Cutting planes from counting electrons and coupling spins: the valence electrons of germylene with its H2–Ge–H3 angle at 180°

Germylene (GeH₂, SMILES [GeH2]), with its H2–Ge–H3 angle set to 180°. It lies along y. Bond lengths in Å: Ge–H2, Ge–H3 1.61. We keep 6 electrons in 6 delocalized RHF/def2-SVP orbitals, named by their main parts, and freeze the other 28. Filled in the mean field: 1 = σ(Ge–H2) + σ(Ge–H3), 2 = σ(Ge–H2) − σ(Ge–H3), 3 = pz(Ge). Empty: 4 = px(Ge), 5 = σ*(Ge–H2) + σ*(Ge–H3), 6 = σ*(Ge–H2) − σ*(Ge–H3).

H = Σ h_pq E_pq + ½ Σ (pq|rs)(E_pq E_rs − δ_qr E_ps), where E_pq = a_p†a_q + b_p†b_q, and a and b annihilate up and down electrons. Our bounds are for this finite model, defined by these rounded integrals, with h_pq = h_qp, (pq|rs) = (qp|rs) = (rs|pq) and all others zero. All energies are in millihartree.
h11 = −2255, h22 = −2072, h33 = −1725, h44 = −1771, h55 = −1758, h66 = −1433, h15 = −113, h26 = −68
(11|11) = 382, (11|22) = 370, (11|33) = 324, (11|44) = 337, (11|55) = 362, (11|66) = 371, (22|22) = 392, (22|33) = 288, (22|44) = 297, (22|55) = 377, (22|66) = 382, (33|33) = 336, (33|44) = 308, (33|55) = 293, (33|66) = 300, (44|44) = 362, (44|55) = 303, (44|66) = 310, (55|55) = 387, (55|66) = 385, (66|66) = 392
(12|12) = 136, (13|13) = 51, (14|14) = 54, (15|15) = 67, (16|16) = 43, (23|23) = 12, (24|24) = 12, (25|25) = 100, (26|26) = 70, (34|34) = 20, (35|35) = 26, (36|36) = 14, (45|45) = 30, (46|46) = 15, (56|56) = 139
(11|15) = 18, (11|26) = 14, (22|15) = −30, (22|26) = −27, (33|15) = 48, (33|26) = 37, (44|15) = 54, (44|26) = 42, (55|15) = −25, (55|26) = −39, (66|15) = −17, (66|26) = −26
(12|16) = −3, (12|25) = −91, (12|56) = 125, (13|35) = 33, (14|45) = 37, (15|26) = 63, (16|25) = 43, (16|56) = −26, (23|36) = 11, (24|46) = 12, (25|56) = −106

How far can a lower bound on the energy E of the lowest singlet be raised by linear inequalities that can be derived by hand, with no new matrix conditions? The variational 2-RDM (two-electron reduced density matrix) lower bound, or bootstrap, is a semidefinite program. Its unknowns are the one- and two-body moments (expectation values), and it minimizes ⟨H⟩ under conditions that the true state meets. The moments that it finds, the minimizer, need not be those of any state. They can be taken real, and averaged over spin rotations and the changes of orbitals' signs that leave H unchanged. We start with the sum rules ⟨N⟩ = 6, ⟨E_pq N⟩ = 6⟨E_pq⟩ and ⟨S²⟩ = 0, and with ⟨O†O⟩ ≥ 0 for every O that removes two electrons (the P condition), adds two (Q) or moves one (G). At each step we try several further conditions, and keep the cheapest that gains at least nine tenths as much as the best.

For orbital 1, say, α1 = a1†a1, β1 = b1†b1, α1′ = 1 − α1, n1 = E11, m1 = 2 − n1, S1 is its spin, and z1, s1 and d1 project on zero, single and double occupation. A configuration lists the number of electrons in each orbital. The upper bound comes from a trial state, here the lowest singlet eigenvector, at −7513.323. Its main configurations, with their weights rounded down, are 222000 69.0%, 220200 26.8%, 202020 1.6%, 112011 0.81%, 200220 0.63%, 110211 0.32%. Numbers are computed in floating point unless they are called proved. Proved bounds are rounded outwards. Unproved energies and gains can be off by 1 in their last digit, as we round them so that they add up. Working uses the printed numbers, an expectation value given without working uses the unrounded moments, and a 0 may be a small number rounded.

Step 1. P, Q and G give −7517.551, which leaves a gap of 4.228. We show a few of the moments, rounded, in units of 10⁻⁴. We mostly pick ones that differ a lot from the trial state's, or that a test below depends on.
moment | meaning | trial state | minimizer
n4 | electrons in px(Ge) | 5621 | 3787
z1 | orbital 1 empty | 43 | 129
m1n4 | holes in orbital 1 times electrons in px(Ge) | 133 | 562
m3n4 | holes in pz(Ge) times electrons in px(Ge) | 11222 | 7438
S1·S5 | spin correlation of orbital 1 and orbital 5 | −34 | −50
S1·S6 | spin correlation of orbital 1 and orbital 6 | 23 | 34
E41² | a pair from orbital 1 to px(Ge) | −364 | −1487
Against the trial state, the minimizer changes the terms of H that move no electrons by +6.81. Among the others, it saves most on moving a pair from orbital 1 to px(Ge) (−6.06), then two electrons from orbitals 1 and 2 to orbitals 5 and 6 (−2.50), then a pair from orbital 2 to orbital 6 (−2.41).

To find the numbered tests, we scan thousands of simple inequalities at the minimizer, and pick a few that it breaks, favouring short ones with a large estimated gain. For contrast, we sometimes add one that it meets.

(1) X = α1′ + β3′ − β4 takes integer values, so X(X − 1) ≥ 0.
⟨½X(X − 1)⟩ = ⟨β4 + α1′β3′ − α1′β4 − β3′β4⟩ = 1893 + 93 − 143 − 1893 = −50, which is impossible. The trial state gives 0.1.

(2) The spin of orbital 1 can't pair fully with orbitals 2 and 5 at once. They have spin j ≤ 1, and its product with a spin ½ is at least −(j + 1)/2. So S1·(S2 + S5) ≥ −s1.
⟨s1 + S1·S2 + S1·S5⟩ = 56 + (−47) + (−50) = −41, which is impossible. The trial state gives 6.3.

(3) The spin of orbital 6 can couple to orbital 1 only while that holds one electron, and S1·S6 is −¾ in a singlet and ¼ in a triplet. So S1·S6 ≤ ¼ s1.
⟨¼ s1 − S1·S6⟩ = ¼(56) − 34 = −20, which is impossible. The trial state gives 6.3. Mixing in 20/26.3 ≈ 76% of the trial state would repair it, so alone it can close at most that much of the gap.

A condition's cost is its number of Lagrange multipliers: one for an equation or inequality, and r(r + 1)/2 for each spin block with r rows, which makes 2034 for P, Q and G. Its gain is the rise in the bound when we add it and solve again.
condition | cost | gain
(1) alone | 1 | 0.837
(2) alone | 1 | 0.260
(3) alone | 1 | 0.182
(1), (2) and (3) | 3 | 0.914
(3) for every choice of orbitals | 30 | 0.206
(1) for every choice of orbitals | 60 | 0.880
(2) for every choice of orbitals | 60 | 0.406
We keep (1) alone, and the gap falls to 3.391.

Step 2.
moment | meaning | trial state | minimizer
d6 | orbital 6 doubly occupied | 25 | 58
n4 | electrons in px(Ge) | 5621 | 3908
m3n4 | holes in pz(Ge) times electrons in px(Ge) | 11222 | 7673
S2·S6 | spin correlation of orbital 2 and orbital 6 | −37 | −47
E41² | a pair from orbital 1 to px(Ge) | −364 | −1355

(4) The spin of orbital 6 can't pair fully with orbitals 2 and 5 at once. They have spin j ≤ 1. So S6·(S2 + S5) ≥ −s6.
⟨s6 + S2·S6 + S5·S6⟩ = 93 + (−47) + (−78) = −32, which is impossible. The trial state gives 7.5. So alone it can close at most 32/39.5 ≈ 81% of the gap.

(5) W = 3 S5·S6 − 5 S1·S6 vanishes unless orbital 6 has an unpaired electron. If only orbital 5 has one too, W ≥ −9/4, and if only 1 has, W ≥ −5/4. If both have, W is −½ in the quartet and −3 or 4 in the doublets. So W ≥ −3 s6.
⟨3 s6 + 3 S5·S6 − 5 S1·S6⟩ = 3(93) + 3(−78) − 5(32) = −115, which is impossible. The trial state gives 21.1. So alone it can close at most 115/136.1 ≈ 84% of the gap.

(6) The spin of orbital 1 can couple to orbital 6 only while that holds one electron. So S1·S6 ≤ ¼ s6.
⟨¼ s6 − S1·S6⟩ = ¼(93) − 32 = −8.75, which is impossible. The trial state gives 7.5. So alone it can close at most 8.75/16.25 ≈ 54% of the gap.

condition | cost | gain
(4) alone | 1 | 0.157
(5) alone | 1 | 0.184
(6) alone | 1 | 0.060
(2) alone | 1 | 0.006
(4), (5) and (6) | 3 | 0.203
(6) for every choice of orbitals | 30 | 0.101
(4) for every choice of orbitals | 60 | 0.166
(2) for every choice of orbitals | 60 | 0.166
(5) for every choice of orbitals | 120 | 0.195
The last addition has cut the gain of (2) from 0.260 to 0.006. We keep (5) alone, and the gap falls to 3.207.

Step 3.
moment | meaning | trial state | minimizer
n4 | electrons in px(Ge) | 5621 | 3936
m1n4 | holes in orbital 1 times electrons in px(Ge) | 133 | 595
m2n4 | holes in orbital 2 times electrons in px(Ge) | 346 | 121
m3n4 | holes in pz(Ge) times electrons in px(Ge) | 11222 | 7592
E41² | a pair from orbital 1 to px(Ge) | −364 | −1393

(7) An orbital that is empty or doubly occupied acts as a spin ½ (Anderson's pseudospin), which adding a pair flips. W = ¼[(n1 − 1)(n2 − 1) + (E12² + E21²)] is a product of the pseudospins of orbitals 1 and 2. It is ¼ or −¾ if neither is singly occupied, and otherwise 0. So W ≤ ¼(1 − s2).
⟨¼(1 − s2) − W⟩ = ⟨¼ m1 + ½ z2 − ¼ m1m2 − ½ E21²⟩ = ¼(302) + ½(252) − ¼(307) − ½(195) = 27.25, so it holds. The trial state gives 51.

(8) X = β2′ + α4 − α1′ takes integer values, so X(X − 1) ≥ 0.
⟨½X(X − 1)⟩ = ⟨α1′ − α1′β2′ − α1′α4 + β2′α4⟩ = 151 − 91 − 150 + 3 = −87, which is impossible. The trial state gives 99. So alone it can close at most 87/186 ≈ 47% of the gap.

condition | cost | gain
(8) alone | 1 | 0.080
(7) for every choice of orbitals | 30 | 0.000
(8) for every choice of orbitals | 60 | 0.083
(2) for every choice of orbitals | 60 | 0.023
(4) for every choice of orbitals | 60 | 0.023
We keep (8) alone, and the gap falls to 3.127.

In one more step we solve with 4 conditions, but the one that we would keep narrows the gap by under 1%. We stop without it.

Erdahl's T1 condition is ⟨O†O + OO†⟩ ≥ 0 for any sum O of products of three annihilators. The three-body terms cancel. T2 is like T1, but for products of a creator followed by two annihilators. T2′ extends T2 by letting each of its two squares add its own single annihilators, on any of the same orbitals, to O.
These three additions cost 3, and close 26% of the gap. Leaving out each addition in turn would lose 0.851, 0.191 and 0.080. For comparison, P, Q and G would leave 0.887 with all of T1 at a cost of 2695, or 0.046 with all of T2′ at a cost of 30201. On top of all of T2′, our inequalities would add next to nothing.

For the conditions that we kept, the Lagrange multipliers write H as a constant plus terms with nonnegative expectation values (a sum-of-squares certificate, too long to print). Rounding them and the trial state, checking in exact arithmetic and rounding the result outwards proves −7516.450 ≤ E ≤ −7513.322.
Evaluating the certificate in the trial state shows where the remaining gap is, rounded so as to add up: 0.672 in P, 0.671 in Q, 1.621 in G, 0.004 in (1), 0.053 in (5) and 0.106 in (8).